Frustrating spins 1 on a 7-site fragment of the face-centred cubic lattice

All 7 sites have spin s = 1. H = Σ J Sᵢ·Sⱼ over 12 bonds:
J = 1 on 1–2, 1–4, 2–3, 2–5, 2–6, 4–5, 4–6, 4–7
J = x on 1–5, 2–4, 3–6, 6–7
As x rises from 0, bound the first point x* at which the ground state's total spin changes.

Bounds are rounded outwards (lower ones down, upper ones up), and the intercepts and slopes of the states' lines are rounded up. Percentages come from the printed bounds.

Write H = A + xB. For x ≤ 0, Lieb–Mattis applies to the sublattices {1,3,5,6,7} and {2,4}, of spins 5×1 = 5 and 2×1 = 2, so S = 3. Let E be the lowest energy with S = 3, and F that of the other 7 sectors. Certified diagonalization (<0.1 s) gives, at x = 0:
S | multiplets | energy ≥ | slope ⟨B⟩ ≤
0 | 36 | −7.237 | 0.491
1 | 91 | −8.308 | 1.761
2 | 105 | −9.156 | 2.781
3 | 84 | −9.923 | 3.843
4 | 49 | −6.714 | 3.869
5 | 21 | −2.686 | 3.886
6 | 6 | 2.208 | 3.931
The one sector left out has energy ≥ 7.999.

Split B into solvable pieces, with S(…) summing spins:
  S₆·S(3,7) ≥ −1×(2 + 1) = −3
  S₁·S₅ ≥ −1×(1 + 1) = −2
  S₂·S₄ ≥ −1×(1 + 1) = −2
So B ≥ −3 − 2 − 2 = −7. By Weyl, F ≥ −9.156 − 7x while E's state at x = 0 gives E ≤ −9.922 + 3.843x, so x* ≥ 0.766/10.843 ≥ 0.0706.

E and F are concave, so they lie above their chords and below their states' lines ⟨A⟩ + x⟨B⟩. The spin holds while one of E's lines is under F's chords, and has changed once one of F's lines is under E's chords. A coarse scan first finds the spin changed at x = 1, so start there.
x = 1: E ≥ −6.281 with line −9.459 + 3.179x, and F ≥ −8.137 (S = 0) with line −2.736 − 5.4x.
  −9.922 + 3.843x minus F's chord is −0.766 at 0 and 2.058 at 1, so x* ≥ 1×0.766/2.824 ≥ 0.27.
  −2.736 − 5.4x minus E's chord is 7.187 at 0 and −1.855 at 1, so x* ≤ 1×7.187/9.042 ≤ 0.80.
x = 0.5: E ≥ −8.032 with line −9.879 + 3.696x, and F ≥ −7.955 (S = 2) with line −8.414 + 0.921x.
  [0, 0.5] is safe: at worst, at 0.5, −8.031 < −7.955.
  −9.879 + 3.696x minus F's chord is −0.076 at 0.5 and 1.954 at 1, so x* ≥ 0.5 + 0.5×0.076/2.03 ≥ 0.518.
  −8.414 + 0.921x minus E's chord is 0.0785 at 0.5 and −1.212 at 1, so x* ≤ 0.5 + 0.5×0.0785/1.2905 ≤ 0.531.
x = 0.535: E ≥ −7.9026 with line −9.8702 + 3.678x, and F ≥ −7.9227 (S = 2) with line −8.4027 + 0.8974x.
  −9.8702 + 3.678x minus F's chord is −0.0762 at 0.5 and 0.02023 at 0.535, so x* ≥ 0.5 + 0.035×0.0762/0.09643 ≥ 0.5276.
  −8.4027 + 0.8974x minus E's chord is 0.078 at 0.5 and −0.019991 at 0.535, so x* ≤ 0.5 + 0.035×0.078/0.097991 ≤ 0.5279.

So 0.5276 ≤ x* ≤ 0.5279. The width is 0.057% of the lower end, and Weyl's bound reached 13% of that end. To first order in x, S = 2 would cross at (−9.156 + 9.923)/(3.843 − 2.781) ≈ 0.722. Classical spins start to cant near 0.500. Further diagonalization finds a ground state with S = 2 at x = 0.529; S = 0 at x = 1 and 1.5; S = 1 at x = 2, 3, 5 and 10.